A quantum Hall bilayer at total filling 1 of the lowest Landau level, with bare Coulomb repulsion

Spin-polarized electrons, half in each of two infinite planes, are confined to the lowest Landau level, at total filling ν = 1, with no tunnelling. Lengths are in magnetic lengths ℓ, and energies in e²/ℓ. The pair potential is v(r) = 1/r, with transform v̂(k) = 2π/k. Between the layers it is v_o = v(√(r² + d²)), for separations d = 0.3, 0.8 and 3. We bound ε, the least interaction energy per particle less the uniform mean field, in this projected model.

Bounds are rounded outwards: lower ones and their terms down, and upper ones (the trial states' energies) up. Gaps and percentages come from the printed numbers.

A particle has on average aₘ ≥ 0 partners of relative angular momentum m in its own layer, and bₘ ≥ 0 in the other. The guiding centres Rⱼ have three nonnegative structure factors s = ⟨|Σⱼσⱼ exp(ik·Rⱼ)|²⟩/N, averaged over angles. In s₊, σ = 1 and the mean density's peak is removed; in s₋, σ = ±1 by layer; and in sₓ, σ flips the layer. With [f] = ∫s f exp(−x/2) dx, x = k² and Laguerre's Lₘ(x),

aₘ = 1 − 2(−1)ᵐ + ([Lₘ]₊ + [Lₘ]₋)/2, bₘ = 1 + ([Lₘ]₊ − [Lₘ]₋)/2, [Lₘ]ₓ = (−1)ᵐ(2 − bₘ).

The last relation holds because swapping a pair's labels is, by the statistics, swapping its positions. Likewise aₘ = 0 for even m. With U_± = (v̂ ± v̂_o)/(8π), ε = ε₀ + ([U₊]₊ + [U₋]₋)/2, where ε₀ = −½∫(U₊ + U₋) exp(−x/2) dx = −0.62666, rounded down. Since s ≥ 0, any W ≤ U has [W] ≤ [U], and any Y ≥ 0 has [Y] ≥ 0. A certificate is a W whose moment the constraints bound from below. Interval arithmetic proves each inequality for all x > 0.

d = 0.3.
W₊ = 0.0615L₀ + 0.00095L₁ = 0.06245 − 0.00095x ≤ U₊
W₋ = 0.0621L₀ + 0.00195L₁ = 0.06405 − 0.00195x ≤ U₋
Y = 0.0011L₀ − 0.001L₁ = 0.0001 + 0.001x ≥ 0

x | 0.5 | 1 | 2 | 4 | 7 | 10 | 15
U₊ | 0.6395 | 0.4352 | 0.2924 | 0.1936 | 0.1372 | 0.1097 | 0.0847
W₊ | 0.0620 | 0.0615 | 0.0606 | 0.0587 | 0.0558 | 0.0530 | 0.0482
U₋ | 0.0676 | 0.0648 | 0.0611 | 0.0564 | 0.0518 | 0.0484 | 0.0444
W₋ | 0.0631 | 0.0621 | 0.0602 | 0.0563 | 0.0504 | 0.0446 | 0.0348
Y | 0.0006 | 0.0011 | 0.0021 | 0.0041 | 0.0071 | 0.0101 | 0.0151

So [W₊]₊ + [W₋]₋ − [Y]ₓ = 0.2372 − 0.1249ν + 0.0005b₀ + 0.0029a₁, and ε ≥ −0.62666 + 0.05615 = −0.57051.

d = 0.8.
W₊ = 0.1185L₀ + 0.005L₁ = 0.1235 − 0.005x ≤ U₊
W₋ = 0.1225L₀ + 0.008L₁ = 0.1305 − 0.008x ≤ U₋
Y = 0.004L₀ − 0.003L₁ = 0.001 + 0.003x ≥ 0

x | 0.5 | 1 | 2 | 4 | 7 | 10 | 15
U₊ | 0.5544 | 0.3623 | 0.2338 | 0.1502 | 0.1059 | 0.0854 | 0.0675
W₊ | 0.1210 | 0.1185 | 0.1135 | 0.1035 | 0.0885 | 0.0735 | 0.0485
U₋ | 0.1527 | 0.1377 | 0.1198 | 0.0998 | 0.0831 | 0.0728 | 0.0616
W₋ | 0.1265 | 0.1225 | 0.1145 | 0.0985 | 0.0745 | 0.0505 | 0.0105
Y | 0.0025 | 0.0040 | 0.0070 | 0.0130 | 0.0220 | 0.0310 | 0.0460

So [W₊]₊ + [W₋]₋ − [Y]ₓ = 0.442 − 0.247ν + 0.013a₁, and ε ≥ −0.62666 + 0.09750 = −0.52916.

d = 3.
W₊ = 0.1695L₀ + 0.015L₁ = 0.1845 − 0.015x ≤ U₊
W₋ = W₊ ≤ U₋

x | 0.5 | 1 | 2 | 4 | 7 | 10 | 15
U₊ | 0.3959 | 0.2624 | 0.1793 | 0.1253 | 0.0945 | 0.0791 | 0.0646
W₊ | 0.1770 | 0.1695 | 0.1545 | 0.1245 | 0.0795 | 0.0345 | −0.0405
U₋ | 0.3112 | 0.2376 | 0.1742 | 0.1247 | 0.0945 | 0.0791 | 0.0645

So [W₊]₊ + [W₋]₋ = 0.618 − 0.369ν + 0.03a₁, and ε ≥ −0.6267 + 0.1245 = −0.5022.

Upper bounds come from Hartree–Fock states. In a coherent one every electron is in the layers' even superposition, and in a staggered one each layer has its own shifted copy of the pattern.

State | d = 0.3 | d = 0.8 | d = 3
coherent uniform occupation | −0.5637 | −0.4961 | −0.389
staggered stripes | −0.5292 (period 15.1) | −0.4582 (period 7.4) | −0.433 (period 4.1)
staggered triangular Wigner crystal | −0.4492 | −0.4457 | −0.443
staggered square Wigner crystal | −0.4576 | −0.4493 | −0.443

Optimized lower bounds follow, first from the pair constraints up to a given m, and last with one group of them left out.

Constraints | d = 0.3 | d = 0.8 | d = 3 | Time
s ≥ 0 alone | −0.6267 | −0.6267 | −0.627 | –
m ≤ 1 | −0.5703 | −0.5269 | −0.502 | 0.08 s
m ≤ 3 | −0.5703 | −0.5269 | −0.502 | 0.09 s
m ≤ 5 | −0.5689 | −0.5215 | −0.502 | 0.1 s
m ≤ 7 | −0.5687 | −0.5209 | −0.498 | 0.2 s
m ≤ 11 | −0.5686 | −0.5208 | −0.498 | 0.2 s
m ≤ 15 | −0.5686 | −0.5207 | −0.498 | 0.4 s
m ≤ 19 | −0.5686 | −0.5207 | −0.498 | 0.6 s
m ≤ 19 without the statistics' zeros | −0.5687 | −0.5233 | −0.502 | –
m ≤ 18 without aₘ ≥ 0 | −0.5686 | −0.5207 | −0.498 | –
m ≤ 19 without bₘ ≥ 0 | −0.5686 | −0.5214 | −0.498 | –
m ≤ 19 without sₓ ≥ 0 | −0.5696 | −0.5241 | −0.498 | –

With gaps relative to the best trial energy:
At d = 0.3, −0.5686 ≤ ε ≤ −0.5637 (0.87%).
At d = 0.8, −0.5207 ≤ ε ≤ −0.4961 (5.0%).
At d = 3, −0.498 ≤ ε ≤ −0.443 (12%), so the coherent uniform state (Halperin's 111) isn't the ground state.

The first amplitudes at the relaxations' optima are uncertified, and 0 means under 0.0005.

m | 0 | 1 | 2 | 3 | 4 | 5 | 6 | 7
pseudopotential Vₘ in a layer | 0.886 | 0.443 | 0.332 | 0.277 | 0.242 | 0.218 | 0.200 | 0.186
d = 0.3, Vₘ across | 0.754 | 0.435 | 0.330 | 0.276 | 0.242 | 0.218 | 0.200 | 0.185
d = 0.3, aₘ | 0 | 0.68 | 0 | 2.71 | 0 | 2.60 | 0 | 3.05
d = 0.3, bₘ | 0 | 3.32 | 0 | 1.28 | 0.02 | 1.29 | 0.37 | 0
d = 0.8, Vₘ across | 0.594 | 0.402 | 0.317 | 0.269 | 0.237 | 0.214 | 0.197 | 0.183
d = 0.8, aₘ | 0 | 0.41 | 0 | 3.66 | 0 | 2.20 | 0 | 1.55
d = 0.8, bₘ | 0.13 | 2.99 | 0.80 | 0.41 | 0 | 0 | 2.21 | 0.41
d = 3, Vₘ across | 0.285 | 0.251 | 0.226 | 0.207 | 0.192 | 0.180 | 0.169 | 0.161
d = 3, aₘ | 0 | 0.17 | 0 | 4.65 | 0 | 1.53 | 0 | 0
d = 3, bₘ | 0.39 | 2.37 | 1.27 | 0 | 0 | 0.24 | 2.07 | 1.50